Choosing moments to bound the energy of 2-phenylbutadiene in the Hubbard model

The molecule is C₁₀H₁₀, with the SMILES C=CC(=C)c1ccccc1. Its 10 carbons, numbered in that order, have one π orbital each, and the 10 bonds are 1–2–3–4, 5–6–7–8–9–10, 3–5 and 5–10. The Hamiltonian is H = −t Σ hᵢⱼ + U Σ nᵢ↑nᵢ↓, where hᵢⱼ = Σσ (c†ᵢσ cⱼσ + h.c.) hops along a bond. Here t = 1 and U = 8, so energies are in units of t.

E₀ is the lowest energy of this finite lattice model with 10 π electrons. Which of 10 families of constraints raise a lower bound on it most cheaply?

Bounds are rounded outwards (lower ones down, upper ones up), and in the table of candidates, shares between 1.5% and 2% are rounded down. Unless stated otherwise, gaps and percentages come from the printed numbers.

The Hückel levels are ±2.214, ±1.675, ±1 (twice) and ±0.539, so 10 free electrons close a shell below a gap of 1.078, at a total of −12.86. With the interaction, the best determinant found, which breaks spin symmetry with |n↑ − n↓| up to 0.97, gives E₀ ≤ −2.4541, and a Lanczos vector of spin 0 over 63,504 determinants gives E₀ ≤ −3.3327. Their difference, 0.8786, serves as the correlation energy.

A ground state makes the matrix ⟨A†B⟩ positive semidefinite for A, B in any list of operators, and has ⟨A†(Σnᵢ − 10)⟩ = 0, so the least ⟨H⟩ under these conditions is a lower bound. The first list has 1, cᵢσ, nᵢ, nᵢ↑nᵢ↓, cᵢ↑cᵢ↓, the spins Sᵢ and their adjoints. Averaging over spin rotations, particle–hole conjugation and the symmetry (6↔10, 7↔9) leaves 149 unknown moments, and the bound is −12.8573, which up to rounding is no better than dropping the interaction. No state has the optimal moments found. They make atom 3 empty, single and double with probabilities p₀ = 0.000, p₁ = 1.000 and p₂ = 0.000, for which Cauchy–Schwarz limits √(⟨h₂₃⟩² + ⟨h₃₄⟩² + ⟨h₃₅⟩²) to √(8p₁)(√p₀ + √p₂) = 0.00, yet they have √(0.827² + 1.658² + 0.743²) = 2.00.

At atom 3 the equations of motion are
  [c₃↑, H] = −c₂↑ − c₄↑ − c₅↑ + 8n₃↓c₃↑,
  [n₃↓c₃↑, H] = 8n₃↓c₃↑ − (n₃↓c₂↑ − S⁻₃c₂↓ + c†₂↓c₃↑c₃↓) − (n₃↓c₄↑ − S⁻₃c₄↓ + c†₄↓c₃↑c₃↓) − (n₃↓c₅↑ − S⁻₃c₅↓ + c†₅↓c₃↑c₃↓).
They suggest some of these 10 candidates, each taken together with adjoints, spin-rotated images and i ↔ j:
- Hubbard operators: nᵢ↓cᵢ↑ on the 10 atoms
- bond hops: c†ᵢσ cⱼσ′ on the 10 bonds
- bond pairs: cᵢσ cⱼσ′ on the 10 bonds
- spin-dressed electrons: Sᶻᵢcⱼ↑ + S⁻ᵢcⱼ↓ on the 10 bonds
- charge-dressed electrons: nᵢcⱼ↑ on the 10 bonds
- spin-3/2 operators: S⁺ᵢcⱼ↓ on the 10 bonds
- spin twists: Sᵢ×Sⱼ on the 10 bonds
- distant spin dressings: Sᶻᵢcₖ↑ + S⁻ᵢcₖ↓ on the 12 pairs i, k two bonds apart
- distant charge dressings: nᵢcₖ↑ on the 12 pairs i, k two bonds apart
- three-site density matrices: ρ ⪰ 0 on the 12 connected triples

Each round tries every candidate left. The table gives the share of the remaining gap that it closes, and in brackets the moments that it adds. Of those that close at least 2% and a third of the round's largest share, the best per added moment is kept. A row ends when its family is kept. We stop after six rounds. Figures for sets whose bounds aren't printed use unrounded values.

candidate | round 1 | round 2 | round 3 | round 4 | round 5 | round 6
Hubbard operators | 90% (43)
bond hops | 88% (147) | 3% (147) | 16% (138) | 7% (173) | 1% (157) | 3% (139)
bond pairs | 73% (54) | 0% (54) | 0% (45) | 0% (45) | 0% (45) | 1% (36)
spin-dressed electrons | 0% (99) | 55% (140)
charge-dressed electrons | 83% (99) | 20% (140) | 3% (210) | 6% (210) | 3% (282) | 15% (241)
spin-3/2 operators | 0% (67) | 0% (60) | 41% (35) | 5% (35) | 0% (16) | 0% (16)
spin twists | 0% (27) | 0% (27) | 39% (27)
distant spin dressings | 0% (124) | 18% (180) | 58% (284) | 33% (284)
distant charge dressings | 0% (124) | 1% (180) | 1.5% (284) | 3% (284) | 1.6% (440) | 1% (408)
three-site density matrices | 90% (305) | 35% (282) | 46% (241) | 13% (232) | 4% (216)

round | added | moments | largest block | seconds for the kept set | E₀ ≥ | gap/correlation energy
1 | Hubbard operators | 192 | 16 | 0.1 | −4.2725 | 107%
2 | spin-dressed electrons | 332 | 30 | 0.2 | −3.7571 | 48%
3 | spin twists | 359 | 30 | 0.2 | −3.5909 | 29%
4 | distant spin dressings | 643 | 46 | 0.7 | −3.5066 | 20%
5 | three-site density matrices | 859 | 46 | 1.7 | −3.4996 | 19%
6 | charge-dressed electrons | 1100 | 60 | 2.6 | −3.4752 | 16%

The spin-dressed electrons work together with the Hubbard operators: they raise the bound by under 0.001 in round 1, but by 0.5154 in round 2. Once the Hubbard operators are in, the gain from three-site density matrices falls from 8.605 to 0.331. Leaving one family out of the final set multiplies its gap by 3.5 (Hubbard operators), 2.5 (spin-dressed electrons), 1.05 (spin twists), 1.37 (distant spin dressings), 1.19 (three-site density matrices) and 1.17 (charge-dressed electrons).

Here are some uncertified moments of the optima found, beside the symmetry-averaged trial state's. Spin correlations are left out where the energy needn't fix them yet.

moment | round 1 | round 2 | round 6 | trial state
⟨n₁↑n₁↓⟩ | 0.024 | 0.024 | 0.026 | 0.025
⟨n₂↑n₂↓⟩ | 0.042 | 0.040 | 0.038 | 0.037
⟨n₃↑n₃↓⟩ | 0.056 | 0.052 | 0.049 | 0.047
⟨n₄↑n₄↓⟩ | 0.021 | 0.023 | 0.024 | 0.025
⟨n₅↑n₅↓⟩ | 0.055 | 0.053 | 0.051 | 0.049
⟨h₁₂⟩ | 0.832 | 0.810 | 0.835 | 0.840
⟨h₂₃⟩ | 0.704 | 0.577 | 0.462 | 0.432
⟨h₃₄⟩ | 0.777 | 0.755 | 0.772 | 0.795
⟨h₃₅⟩ | 0.660 | 0.559 | 0.484 | 0.414
⟨h₅₆⟩ | 0.724 | 0.677 | 0.656 | 0.628
⟨S₁·S₂⟩ | – | −0.612 | −0.630 | −0.640
⟨S₂·S₃⟩ | – | −0.362 | −0.210 | −0.198
⟨S₃·S₄⟩ | – | −0.551 | −0.554 | −0.583
⟨S₃·S₅⟩ | – | −0.342 | −0.210 | −0.174

The mean occupations per one-electron orbital, each rounded on its own, are:

level | round 1 | round 2 | round 6 | trial state
−2.214 | 1.742 | 1.659 | 1.609 | 1.602
−1.675 | 1.642 | 1.579 | 1.546 | 1.528
−1.000 | 1.447 | 1.436 | 1.440 | 1.397
−0.539 | 1.260 | 1.287 | 1.308 | 1.307
0.539 | 0.740 | 0.713 | 0.692 | 0.693
1.000 | 0.553 | 0.564 | 0.560 | 0.603
1.675 | 0.358 | 0.421 | 0.454 | 0.472
2.214 | 0.258 | 0.341 | 0.391 | 0.398

With the multipliers checked in interval arithmetic, the families kept give −3.4752 ≤ E₀ ≤ −3.3327. For other values of U, here is the bracket with the first list and Hubbard operators, and the share of it that one more family closes.

U | 1 | 2 | 4 | 16
E₀ ≤ | −10.554 | −8.640 | −5.902 | −1.730
E₀ ≥ | −10.656 | −8.980 | −6.691 | −2.382
bond hops | 0% | 1% | 3% | 2%
bond pairs | 0% | 0% | 0% | 0%
spin-dressed electrons | 60% | 59% | 55% | 58%
charge-dressed electrons | 30% | 26% | 22% | 17%
spin-3/2 operators | 0% | 0% | 0% | 0%
spin twists | 0% | 0% | 0% | 0%
distant spin dressings | 30% | 28% | 24% | 10%
distant charge dressings | 11% | 8% | 4% | 0.1%
three-site density matrices | 14% | 18% | 24% | 47%